The order of the low levels of Li₂He⁶⁺ (line with spacings R and 3R/2, R = 1 bohr)

Two electrons move in the continuum around fixed nuclei: He, Li(1) and Li(2) lie on a line in that order, with spacings R and 3R/2, where R = 1. In atomic units Ĥ = h₁ + h₂ + 1/r₁₂, with h = −∇²/2 − 2/r_He − 3/r_Li(1) − 3/r_Li(2). Energies omit the nuclear repulsion, 6/1 + 9/1.5 + 6/2.5 = 14.4. The point group is C∞v, of whose rotations about the z axis only multiples of 45° are used to sort the states. Levels are numbered 1¹Σ⁺, 2¹Σ⁺, … in each sector. How much of their order can be proved?

Bounds are rounded outwards (lower ones down, upper ones up). Gaps come from the printed numbers.

The states of h below −1.67 are counted by the eigenvalues above 1 of its Birman–Schwinger kernel. Expanding that in 1950 Sturmians, with a bound on the rest, shows that eigenvalue number 26 is at most 0.975, so there are only 25: 9×σ + 5×π + 2×δ + φ. Gaussian orbitals |i⟩ approximate those, and 2×σ + 2×π more allow for correlation. Bounds on their residuals prove h ≥ Σ eᵢ|i⟩⟨i| − 1.67(1 − P), where P projects on all 31. These are the main ones used below, with their radius about the centre of charge, their mean inverse distance from each kind of centre (which shows where they sit) and their e:

orbital | √⟨r²⟩ | ⟨1/r_He⟩ | ⟨1/r_Li(1)⟩ | ⟨1/r_Li(2)⟩ | e
1σ | 0.702 | 1.07 | 2.88 | 0.72 | −8.579
2σ | 1.25 | 0.49 | 0.81 | 2.88 | −7.295
3σ | 1.36 | 2.11 | 1.23 | 0.57 | −5.469
1π | 1.28 | 0.71 | 1.00 | 0.66 | −4.236
4σ | 1.5 | 0.61 | 1.09 | 0.89 | −3.713

Without repulsion a configuration has its bare energy, the sum of its e. A state with an electron outside P is only known to lie above −8.579 − 1.67 = −10.249, a ceiling on every bound from these orbitals. Bazley's projection restores part of the repulsion: by Cauchy–Schwarz, 1/r₁₂ is at least the operator that is (Q r₁₂ Q)⁻¹ on a set Q of configurations and 0 elsewhere, so that replacement lowers every level. Here Q holds all 961 products, and the true Ĥ in the same space gives upper bounds (36 s). Each gap is relative to the level's distance below the one-electron ion at −8.573.

level | leading configuration (uncertified) | its bare energy | lower | upper | gap
1¹Σ⁺ | (1σ)² 79% | −8.579 − 8.579 = −17.158 | −15.739 | −15.628 | 1.6%
1³Σ⁺ | 1σ 2σ over 99% | −8.579 − 7.295 = −15.874 | −15.225 | −15.201 | 0.36%
2¹Σ⁺ | 1σ 2σ 78% | −8.579 − 7.295 = −15.874 | −15.011 | −14.910 | 1.6%
2³Σ⁺ | 1σ 3σ 98% | −8.579 − 5.469 = −14.048 | −13.223 | −13.165 | 1.3%
3¹Σ⁺ | (2σ)² 62% | −7.295 − 7.295 = −14.590 | −13.200 | −13.007 | 4.4%
4¹Σ⁺ | 1σ 3σ 69% | −8.579 − 5.469 = −14.048 | −12.974 | −12.785 | 4.5%
3³Σ⁺ | 2σ 3σ 98% | −7.295 − 5.469 = −12.764 | −12.259 | −12.230 | 0.79%
5¹Σ⁺ | 2σ 3σ 86% | −7.295 − 5.469 = −12.764 | −12.153 | −12.063 | 2.6%
1³Π | 1σ 1π 97% | −8.579 − 4.236 = −12.815 | −12.030 | −11.998 | 0.93%
1¹Π | 1σ 1π 94% | −8.579 − 4.236 = −12.815 | −11.935 | −11.876 | 1.8%
4³Σ⁺ | 1σ 4σ 97% | −8.579 − 3.713 = −12.292 | −11.591 | −11.551 | 1.3%

The same calculation puts every other level at −11.488 or above, so exactly 5·1 + 1·2 + 4·3 + 1·6 = 25 states lie lower, counting each level's spin and spatial degeneracy. The proved order is 1¹Σ⁺ < 1³Σ⁺ < 2¹Σ⁺ < {2³Σ⁺, 3¹Σ⁺} < 4¹Σ⁺ < 3³Σ⁺ < 5¹Σ⁺ < 1³Π < 1¹Π < 4³Σ⁺, with overlapping enclosures in braces. Repulsion puts 5¹Σ⁺ below 1¹Π, although 2σ 3σ starts 0.051 above 1σ 1π.

Separate Temple–Lehmann bounds with correlated Gaussians narrow 1¹Σ⁺ to [−15.637605, −15.637102], 1³Σ⁺ to [−15.2025679, −15.2025085] and 1³Π to [−12.00387, −12.00200].

Where one configuration makes up at least half of both a triplet and a singlet of the same symmetry, the best of these enclosures test Hund's rule. The means are those of the pure configuration in each spin:

configuration | levels | ⟨r₁₂⟩ | ⟨1/r₁₂⟩ | singlet − triplet | lower level
1σ 2σ | 1³Σ⁺, 2¹Σ⁺ | 1.64, 1.47 | 0.670, 0.884 | [0.1915085, 0.2925679] | triplet
1σ 3σ | 2³Σ⁺, 4¹Σ⁺ | 1.29, 1.12 | 0.895, 1.26 | [0.191, 0.438] | triplet
2σ 3σ | 3³Σ⁺, 5¹Σ⁺ | 2.27, 2.13 | 0.519, 0.648 | [0.077, 0.196] | triplet
1σ 1π | 1³Π, 1¹Π | 1.39, 1.26 | 0.849, 1.03 | [0.06700, 0.12787] | triplet